Ground-state phase diagram of the Ising model on the triangular bilayer

The infinite triangular bilayer consists of the integer points (x, y, z) with z = 0 or 1, with metric R² = x² + xy + y² + z². Each site has a spin σ = ±1, and H = Σ J σᵢσⱼ + Σ Y σᵢσⱼσₖσₗ, counting each pair once, with couplings labelled by symmetry class. Y acts on every image of the square (0,0,0), (1,0,0), (0,0,1), (1,0,1) (3/2 per site).

class | R² | example | pairs per site
1 | 1 | (0,0,0) to (1,0,0), Δz = 0 | 3
1′ | 1 | (0,0,0) to (0,0,1), Δz = ±1 | 1/2

Bound the ground-state energy per site, E₀, for all real J₁, J₁′ and Y.

With spatial averages C = ⟨σᵢσⱼ⟩ and U = ⟨σᵢσⱼσₖσₗ⟩, the energy per site is E = 3J₁C₁ + (1/2)J₁′C₁′ + (3/2)YU. An inequality that holds in every state of a small cluster can be averaged over all the cluster's symmetry images. That makes it a linear constraint on these moments in any configuration, periodic or not. Below, a, b, c, … are the values on a cluster's sites, in order, and brackets give the classes of their pairs.

On the equilateral triangle a (0,0,0), b (1,0,0), c (0,1,0) [all pairs in class 1], ⟨(a+b+c)²⟩ = 3 + 6C₁ ≥ 1, as the sum is odd, so L₁ = 1 + 3C₁ ≥ 0.
On the square a (0,0,0), b (1,0,0), c (0,0,1), d (1,0,1), add these lines, whose means follow the arrows:
  −(ab + cd) → −2C₁
  abcd → U
Over 2⁴ states the least sum is −1, so L₂ = 1 − 2C₁ + U ≥ 0.
On the sites of L₂, add:
  −(ac + bd) → −2C₁′
  abcd → U
Over 2⁴ states the least sum is −1, so L₃ = 1 − 2C₁′ + U ≥ 0.
On the sites of L₂, add:
  ac + bd → 2C₁′
  abcd → U
Over 2⁴ states the least sum is −1, so L₄ = 1 + 2C₁′ + U ≥ 0.
On a (0,0,0), b (1,0,0), c (0,1,0), d (0,0,1), e (1,0,1), f (0,1,1), add:
  abde + acdf + bcef → 3U
Over 2⁶ states the least sum is −1, so L₅ = 1 + 3U ≥ 0.

These, with the obvious 1 − U ≥ 0, enclose a polytope with 8 vertices. As E is linear, its least value at a vertex bounds E₀ from below.

vertex | k with Lₖ = 0 | C₁ | C₁′ | U | E
I | 2, 3 | 1 | 1 | 1 | (6J₁ + J₁′ + 3Y)/2
II | 2, 4 | 1 | −1 | 1 | (6J₁ − J₁′ + 3Y)/2
III | 1, 3 | −1/3 | 1 | 1 | (J₁′ + 3Y − 2J₁)/2
IV | 1, 4 | −1/3 | −1 | 1 | (3Y − 2J₁ − J₁′)/2
V | 2, 3, 5 | 1/3 | 1/3 | −1/3 | (6J₁ + J₁′ − 3Y)/6
VI | 2, 4, 5 | 1/3 | −1/3 | −1/3 | (6J₁ − J₁′ − 3Y)/6
VII | 1, 3, 5 | −1/3 | 1/3 | −1/3 | (J₁′ − 6J₁ − 3Y)/6
VIII | 1, 4, 5 | −1/3 | −1/3 | −1/3 | (−6J₁ − J₁′ − 3Y)/6

Periodic structures realize these:
I: σ = +1 everywhere.
II: σ = −1 only where z ≡ 1 mod 2 (2-site cell).
III: σ = −1 only where y ≡ 0 mod 2 (4-site cell).
IV: σ = −1 only where y + z ≡ 0 mod 2 (4-site cell).
V: σ = +1 only at (0,0,0), with periods (1,1,0), (−1,2,0) (6-site cell).
VI: σ = −1 only at (0,0,1), (1,0,1), with periods (1,1,0), (−1,2,0) (6-site cell).
VII: σ = −1 only at (0,0,0), (0,0,1), (0,1,1), with periods (1,1,0), (−1,2,0) (6-site cell).
VIII: σ = +1 only where x − y + z ≡ 0 mod 3 (6-site cell).

As all 8 are realized, the bound is always exact. A realized vertex is a ground state wherever no adjacent vertex (in brackets) is lower, for example:
II: J₁′ ≥ 0 (I), J₁ ≤ 0 (IV), J₁′ ≥ 6J₁ + 6Y (VI).
III: J₁ ≥ 0 (I), J₁′ ≤ 0 (IV), J₁′ + 6Y ≤ 0 (VII).
IV: J₁ ≥ 0 (II), J₁′ ≥ 0 (III), J₁′ ≥ 6Y (VIII).
V: 6J₁ + J₁′ + 6Y ≥ 0 (I), J₁′ ≤ 0 (VI), J₁ ≤ 0 (VII).
VI: 6J₁ + 6Y ≥ J₁′ (II), J₁′ ≥ 0 (V), J₁ ≤ 0 (VIII).
VII: J₁′ + 6Y ≥ 0 (III), J₁ ≥ 0 (V), J₁′ ≤ 0 (VIII).
VIII: 6Y ≥ J₁′ (IV), J₁ ≥ 0 (VI), J₁′ ≥ 0 (VII).

The last table starts from the box in which each moment has its own range, and admits the Lₖ by cluster size. It counts the region's vertices and those that a structure realizes. The searches whose results were kept took 0.6 s.

inequalities | vertices | realized | relative volume
none | 8 | 2 | 4.26
up to 3 sites | 8 | 4 | 2.84
up to 4 sites | 6 | 4 | 1.07
up to 6 sites | 8 | 8 | 1.00